Kambe's coupling scheme for a Heisenberg magnet on the complete bipartite graph of 2 + 3 sites

Site i has spin sᵢ and spin vector Sᵢ (ħ = 1). Find the lowest eigenvalue E₀, and the fields h at which the magnetization jumps when −hΣᵢ Sᵢᶻ is added, for
  (a) H = S₁·S₄ + S₁·S₅ + S₂·S₄ + S₂·S₅ + S₃·S₄ + S₃·S₅, with all spins 1/2
  (b) H = S₁·S₄ + S₁·S₅ + S₂·S₄ + S₂·S₅ + S₃·S₄ + S₃·S₅, with all spins 1
  (c) H = S₁·S₄ + S₁·S₅ + S₂·S₄ + S₂·S₅ + S₃·S₄ + S₃·S₅, with spin 1 on sites 1, 2 and 3; 1/2 on sites 4 and 5
  (d) H = S₁·S₄ + S₁·S₅ + S₂·S₄ + S₂·S₅ + S₃·S₄ + S₃·S₅, with spin 1/2 on sites 1, 2 and 3; 1 on sites 4 and 5

(a) Let A = S₁ + S₂, B = A + S₃, C = S₄ + S₅, S = B + C. Then
  H = B·C = −(1/2)B² − (1/2)C² + (1/2)S².
These squares commute, a group of spin p has the square p(p + 1), and only the triangle rule ties their spins. For each spin of each group, keep the least sum of the terms within it, with the spins of its two parts that reach it:
  For A, spin 0 gives 0; 1 gives 0
  For B, spin 1/2 from (0, 1/2) gives −3/8; 3/2 from (1, 1/2) gives −15/8
  For C, spin 0 gives 0; 1 gives −1
  For S, spin 1/2 from (3/2, 1) gives −15/8 − 1 + 3/8 = −5/2; 3/2 from (3/2, 1) gives −15/8 − 1 + 15/8 = −1; 5/2 from (3/2, 1) gives −15/8 − 1 + 35/8 = 3/2

So E₀ = −5/2, at total spin 1/2. Every square is at its own optimum. The slopes of the lower convex hull of the last line are the fields: the magnetization jumps to 3/2 at h = 3/2 and to 5/2 at h = 5/2.

(b) With the same groups,
  H = B·C = −(1/2)B² − (1/2)C² + (1/2)S².
The least partial sums are
  For A, spin 0 gives 0; 1 gives 0; 2 gives 0
  For B, spin 0 from (1, 1) gives 0; 1 from (0, 1) gives −1; 2 from (1, 1) gives −3; 3 from (2, 1) gives −6
  For C, spin 0 gives 0; 1 gives −1; 2 gives −3
  For S, spin 0 from (2, 2) gives −3 − 3 = −6; 1 from (3, 2) gives −6 − 3 + 1 = −8; 2 from (3, 2) gives −6 − 3 + 3 = −6; 3 from (3, 2) gives −6 − 3 + 6 = −3; 4 from (3, 2) gives −6 − 3 + 10 = 1; 5 from (3, 2) gives −6 − 3 + 15 = 6

So E₀ = −8, at total spin 1. Minimizing each square separately would give −9, 13% too low. The magnetization jumps to 2 at h = 2, to 3 at h = 3, to 4 at h = 4 and to 5 at h = 5.

(c) With the same groups,
  H = B·C = −(1/2)B² − (1/2)C² + (1/2)S².
The least partial sums are
  For A, spin 0 gives 0; 1 gives 0; 2 gives 0
  For B, spin 0 from (1, 1) gives 0; 1 from (0, 1) gives −1; 2 from (1, 1) gives −3; 3 from (2, 1) gives −6
  For C, spin 0 gives 0; 1 gives −1
  For S, spin 0 from (1, 1) gives −1 − 1 = −2; 1 from (2, 1) gives −3 − 1 + 1 = −3; 2 from (3, 1) gives −6 − 1 + 3 = −4; 3 from (3, 1) gives −6 − 1 + 6 = −1; 4 from (3, 1) gives −6 − 1 + 10 = 3

So E₀ = −4, at total spin 2. Minimizing each square separately would give −7, 75% too low. The magnetization jumps to 3 at h = 3 and to 4 at h = 4.

(d) With the same groups,
  H = B·C = −(1/2)B² − (1/2)C² + (1/2)S².
The least partial sums are
  For A, spin 0 gives 0; 1 gives 0
  For B, spin 1/2 from (0, 1/2) gives −3/8; 3/2 from (1, 1/2) gives −15/8
  For C, spin 0 gives 0; 1 gives −1; 2 gives −3
  For S, spin 1/2 from (3/2, 2) gives −15/8 − 3 + 3/8 = −9/2; 3/2 from (3/2, 2) gives −15/8 − 3 + 15/8 = −3; 5/2 from (3/2, 2) gives −15/8 − 3 + 35/8 = −1/2; 7/2 from (3/2, 2) gives −15/8 − 3 + 63/8 = 3

So E₀ = −9/2, at total spin 1/2. Every square is at its own optimum. The magnetization jumps to 3/2 at h = 3/2, to 5/2 at h = 5/2 and to 7/2 at h = 7/2.